Two qubits, and two modes with transverse and anisotropic coupling

With Pauli matrices X, Y, Z and untruncated oscillators a and b, in units of a's quantum,
H = a†a + b†b + 0.6X₂(a + a†) + [(0.5X₁ + 0.25iY₁ + 0.25X₂ + 0.125iY₂)b† + h.c.].
Bound the ground energy E from below, by sums of squares and by constraints on the ground state's moments.

Bounds are rounded outwards (lower ones down, upper ones up). Gaps and percentages come from the printed numbers, unless stated otherwise.

H is real and commutes with Z₁Z₂(−1)^(a†a + b†b). A Ritz state with up to 10 quanta gives E ≤ −1.00237949, which is S ≈ 1.00 below the uncoupled level at 0. Dropping the squares A†A with A = 0.6X₂ + a and A†A with A = 0.5X₁ + 0.25iY₁ + 0.25X₂ + 0.125iY₂ + b leaves −0.750625 + 0.25Z₁ + 0.0625Z₂ − 0.25X₁X₂ − 0.0625Y₁Y₂, so E ≥ −1.1151, a gap of 0.11 S.

Any other squares A†A may be dropped too, if what remains acts on the qubits alone. Letting A combine a, a†, b, b† and qubit operators of the same symmetry gives −1.0302, closing 75% of that gap. Further terms in A, the best pair first, with the runners-up in brackets:
Z₁b and Z₁b†: −1.0174, 87% closed (in their place, the pair with Z₂b would reach about −1.0192 and that with Z₂a −1.0224).
Z₂a and Z₂a†: −1.0095, 94% closed (in their place, the pair with Z₁Z₂a would reach about −1.0099 and that with Y₁Y₂a −1.0122).
iX₁Y₂a and iX₁Y₂a†: −1.0070, 96% closed (in their place, the pair with X₁X₂a would reach about −1.0077 and that with iY₁X₂b −1.0081).
X₁X₂b and X₁X₂b†: −1.0057, 97% closed (in their place, the pair with iY₁X₂b would reach about −1.0057 and that with Z₂b −1.0066).
Z₁Z₂b and Z₁Z₂b†: −1.0047, 98% closed (in their place, the pair with Z₂b would reach about −1.0049 and that with Y₁Y₂b −1.0049).

Pruned and rounded, such a certificate is H = R + Σ Qᵢⱼvᵢ†vⱼ, with Q positive semidefinite and given by its lower triangle:
v = (X₁, iY₁, X₂, iY₂, X₁Z₂, Z₁X₂, b, b†, Z₂a, Z₁b, Z₁b†),
Q = [0.272; −0.036, 0.142; 0.047, 0.104, 0.098; 0.02, 0.045, 0.042, 0.38; 0.035, −0.038, −0.021, −0.009, 0.014; −0.037, 0.003, −0.008, −0.003, −0.004, 0.007; 0.358, 0.203, 0.263, 0.114, −0.015, −0.051, 0.93; 0.039, −0.046, −0.026, −0.011, 0.015, −0.005, −0.023, 0.019; 0, 0, 0, 0.6, 0, 0, 0, 0, 1; −0.047, 0.051, 0.028, 0.012, −0.017, 0.007, 0.021, −0.02, 0, 0.026; −0.048, 0.052, 0.028, 0.012, −0.017, 0.006, 0.02, −0.021, 0, 0.023, 0.025].
Expanding reproduces H's terms with oscillators, for example:
X₂a: 0.6
X₁b: 0.358 + 0.039 + 0.051 + 0.052 = 0.5
iY₁b: 0.047 − 0.048 − 0.203 − 0.046 = −0.25
X₂b: 0.263 − 0.026 + 0.007 + 0.006 = 0.25
iY₂b: −0.114 − 0.011 = −0.125
a†a: 1
b†b: 0.93 + 0.019 + 0.026 + 0.025 = 1
X₁Z₂b: −0.015 + 0.015 = 0
iY₁Z₂b: 0.017 − 0.017 = 0
Z₁X₂b: 0.028 + 0.028 − 0.051 − 0.005 = 0
What remains is R = −0.957 − 0.014(Z₁ − Z₂) − 0.082(X₁X₂ + Y₁Y₂ + Z₁Z₂), whose lowest eigenvalue gives E ≥ −1.042. This short version closes 65% of the first gap.

Allowing every A that is linear in the oscillators is the same as minimizing ⟨H⟩ over moments of degree 2 with all ⟨A†A⟩ ≥ 0, and gives −1.0039. An eigenstate also has ⟨[H, O]⟩ = 0, which that optimum violates. Of the most violated cases, these four gain most, with shares from unrounded bounds:
[H, X₁b] = −0.5 + 0.25Z₁ − 0.25X₁X₂ − 0.125iX₁Y₂ − X₁b − 0.5(Z₁b² − Z₁b†b) has the mean 0.0090. Imposed alone, it closes 3.1% of what is left.
[H, Z₁X₂a] = −0.6Z₁ − Z₁X₂a + 0.5(X₁X₂ab − X₁X₂b†a) − i(Y₁X₂ab + Y₁X₂b†a) − 0.25(Z₁Z₂ab − Z₁Z₂b†a) has the mean −0.0076. Imposed alone, it closes 1.5% of what is left.
[H, X₂a] = −0.6 − X₂a − 0.25(Z₂ab − Z₂b†a) has the mean 0.0044. Imposed alone, it closes 1.3% of what is left.
[H, X₁Z₂b] = −0.5Z₂ − 0.125X₁X₂ − 0.25iX₁Y₂ + 0.25Z₁Z₂ − X₁Z₂b − 1.2i(X₁Y₂ab + X₁Y₂a†b) + 0.25(X₁X₂b² − X₁X₂b†b) − 0.5i(X₁Y₂b² + X₁Y₂b†b) − 0.5(Z₁Z₂b² − Z₁Z₂b†b) has the mean 0.0091. Imposed alone, it closes 1.3% of what is left.
A ground state has ⟨O†[H, O]⟩ ≥ 0 as well, since O cannot lower its energy. The cases that limit the fourth moments are
O = a²: ⟨1.2X₂a†²a + 2a†²a²⟩ ≤ 0.
O = ab: ⟨0.5X₁a†b†a + 0.25iY₁a†b†a + 0.25X₂a†b†a + 0.125iY₂a†b†a + 0.6X₂a†b†b + 2a†b†ab⟩ ≤ 0.
O = b²: ⟨X₁b†²b + 0.5iY₁b†²b + 0.5X₂b†²b + 0.25iY₂b†²b + 2b†²b²⟩ ≤ 0.

In the table O runs over the products whose commutator fits the degree, and ⟨Oᵢ†[H, Oⱼ]⟩ is a positive matrix.
constraints | moments | lower bound | gap/S | time
degree 2: squares | 65 | −1.0039 | 0.0015 | 10 ms
and [H, O] | 65 | −1.0036 | 0.0012 | 10 ms
and O†[H, O] | 65 | −1.0036 | 0.0012 | 30 ms
degree 4: squares alone | 291 | −1.0039 | 0.0015 | 0.2 s
and O†[H, O] for O = a², ab, b² | 291 | −1.002409 | 3.0e-5 | 0.2 s
and [H, O] | 291 | −1.002398 | 1.9e-5 | 0.2 s
and O†[H, O] | 291 | −1.00237954 | 5.0e-8 | 0.6 s
Squares of degree 4 alone gain nothing, as their quartic terms cannot cancel. The solver's residuals are bounded with the ground state's ‖aᵏψ‖ ≤ 0.6ᵏ and ‖bᵏψ‖ ≤ 1.125ᵏ, which follow from taking those powers for O. Maximizing ⟨H⟩ under the last row's constraints gives E ≤ −0.9942 with no trial state.

With ⟨H⟩ held below the Ritz bound, the sixth row encloses these moments of the equal mixture of ground states:
moment | first row's optimum (uncertified) | proved
⟨X₂a⟩ | −0.576 | [−0.5735, −0.5733]
⟨X₁b⟩ | −0.696 | [−0.6929, −0.6927]
⟨iY₁b⟩ | 0.246 | [0.2447, 0.2450]
⟨X₂b⟩ | −0.666 | [−0.6658, −0.6656]
⟨iY₂b⟩ | 0.138 | [0.1329, 0.1332]
⟨a²⟩ | 0.346 | [0.3440, 0.3441]
⟨a†a⟩ | 0.334 | [0.3309, 0.3311]
⟨b†b⟩ | 0.539 | [0.5360, 0.5362]